Density-matrix conditions for an 11-site piece of the triangular lattice in the attractive Hubbard model

The sites, with one orbital each, lie on a triangular grid:

                 1
   2   3   4   5   6
 7       8       9
  10  11

The 14 nearest-neighbour bonds are 2–3–4–5–6, 10–11, 1–5, 1–6, 2–7, 3–8, 4–8, 5–9, 6–9, 7–10 and 8–11. The Hamiltonian is H = −t Σ hᵢⱼ + U Σ nᵢ↑nᵢ↓, where hᵢⱼ = Σσ (c†ᵢσ cⱼσ + h.c.) hops along a bond. Here t = 1 and U = −2, so energies are in units of t.

We bound E₀, the lowest energy of this finite lattice model with nine electrons and any spin, by minimizing ⟨H⟩ under conditions that every two-electron density matrix obeys. The dual solutions are verified in interval arithmetic.

Bounds are rounded outwards (lower ones down, upper ones up). Gaps, gains and their percentages come from the printed numbers.

The one-electron levels are −2.821, −2.286, −1.414, −1, 0, 0.159, 1 (twice), 1.414, 1.947 and 2, so nine free electrons leave an open shell, with one in the orbital at 0. The best determinant found gives E₀ ≤ −18.835 and a Lanczos vector of spin 1/2 over 152,460 determinants gives E₀ ≤ −19.323, a correlation energy of 0.488.

Averaged over spin rotations and the four permutations of the sites that preserve H, the one- and two-electron density matrices have 1495 distinct entries, which fix ⟨H⟩ and are tied by ⟨Σnᵢ⟩ = 9 and ⟨c†c(Σnᵢ − 9)⟩ = 0. Condition D asks for ⟨A†A⟩ ≥ 0 for every combination A of products cc, which gives blocks of 66 singlet and 55 triplet pairs. Alone, it lets all 36 electron pairs take the ground state of two electrons with the one-body terms divided by 8. That energy is at least −2.1031 for a singlet and −0.6384 for a triplet, so E₀ ≥ 36×(−2.1031) = −75.7116. This puts 4.76 electrons in one orbital.

Q does the same for c†c†, and G for c†c less a constant, with 121 charge and 121 spin operators. T1 and T2 ask for ⟨A†A + AA†⟩ ≥ 0 with A made of ccc or of c†cc, in which three-electron terms cancel. Here their terms lie on at most two sites or on one of the 18 connected triples. Symmetry splits the blocks further.

conditions | largest block | seconds | E₀ ≥ | gap/correlation energy
DQ | 35 | 2.6 | −74.019 | 11208%
DG | 59 | 3.3 | −19.854 | 109%
DQG | 59 | 4.1 | −19.778 | 93%
DQG + T1 | 71 | 5.3 | −19.758 | 89%
DQG + T2 terms within a bond | 59 | 4.6 | −19.778 | 93%
DQG + T2 terms on any two sites | 163 | 6.7 | −19.727 | 83%
DQG + T1 + T2 | 220 | 12 | −19.648 | 67%
DQG at Sᶻ = ½, without the spin average | 117 | 50 | −19.452 | 26%

The optima found violate the missing conditions by these lowest eigenvalues, for A with a unit vector of coefficients over distinct products of spin orbitals.

optimum | Q (singlet, triplet) | G (charge, spin) | T1 (spin ½, 3/2) | T2 (spin ½, 3/2)
D | −2.3, −2.3 | −10, −17 | −2.7, −2.6 | −17, −17
DQ | imposed | −3.5, −3.5 | −0.48, −0.32 | −3.5, −3.5
DG | −0.092, −0.019 | imposed | −0.036, −0.031 | −0.043, −0.011
DQG | imposed | imposed | −0.016, −0.015 | −0.016, −0.014
DQG + T1 | imposed | imposed | imposed | −0.014, −0.0095

A most violated T2 operator at the DQG optimum has 4%, 81% and 15% of its weight on one, two and three sites. Of the 0.130 that T1 and T2 gain together, T1 alone brings 15% and T2 within bonds 0%. Taking one block out of DQG lowers its unrounded bound by 53.723 for G's spin block, 0.087 for G's charge block, 0.061 for Q's singlets, 0.029 for D's triplets, 0.022 for D's singlets and 0.001 for Q's triplets. Some of the uncertified optimal moments compare with the symmetry-averaged trial state's as follows.

moment | DQ | DQG | all five | trial state
⟨n₁⟩ | 0.909 | 0.703 | 0.665 | 0.351
⟨n₂⟩ | 0.859 | 1.031 | 1.052 | 1.141
⟨n₃⟩ | 0.770 | 0.796 | 0.789 | 0.783
⟨n₄⟩ | 0.806 | 0.747 | 0.776 | 0.988
⟨n₅⟩ | 0.710 | 0.710 | 0.711 | 0.786
⟨n₁↑n₁↓⟩ | 3.602 | 0.244 | 0.218 | 0.055
⟨n₂↑n₂↓⟩ | 3.399 | 0.362 | 0.366 | 0.381
⟨n₃↑n₃↓⟩ | 3.035 | 0.233 | 0.218 | 0.197
⟨n₄↑n₄↓⟩ | 3.178 | 0.227 | 0.229 | 0.271
⟨n₅↑n₅↓⟩ | 2.790 | 0.187 | 0.177 | 0.189
⟨h₁₅⟩ | 0.175 | 0.872 | 0.874 | 0.825
⟨h₁₆⟩ | 0.189 | 0.907 | 0.910 | 0.969
⟨h₂₃⟩ | 0.234 | 1.024 | 1.032 | 1.122
⟨h₂₇⟩ | 0.219 | 1.298 | 1.281 | 1.230
⟨h₃₄⟩ | 0.190 | 1.037 | 1.045 | 0.970
⟨S₁·S₅⟩ | −0.015 | −0.060 | −0.062 | −0.056
⟨S₁·S₆⟩ | −0.016 | −0.064 | −0.067 | −0.075
⟨S₂·S₃⟩ | −0.027 | −0.071 | −0.079 | −0.088
⟨S₂·S₇⟩ | −0.022 | −0.111 | −0.113 | −0.102
natural occupation 4 | 1.000 | 1.890 | 1.883 | 1.949
natural occupation 5 | 1.000 | 0.642 | 0.575 | 0.997
natural occupation 6 | 0.868 | 0.395 | 0.473 | 0.049

As U varies, the first three rungs give these lower bounds.

U | best determinant | trial spin | E₀ ≤ | DQ | DG | DQG | last gap/correlation energy
−4 | −23.265 | 1/2 | −24.818 | −145.377 | −26.211 | −26.035 | 78%
1 | −13.296 | 1/2 | −13.430 | −13.933 | −13.485 | −13.472 | 31%
2 | −11.576 | 1/2 | −12.096 | −13.353 | −12.284 | −12.244 | 28%
4 | −8.671 | 1/2 | −10.151 | −12.704 | −10.770 | −10.640 | 33%
8 | −5.950 | 1/2 | −8.114 | −12.181 | −9.592 | −9.294 | 55%
16 | −4.512 | 1/2 | −6.640 | −11.858 | −8.930 | −8.457 | 85%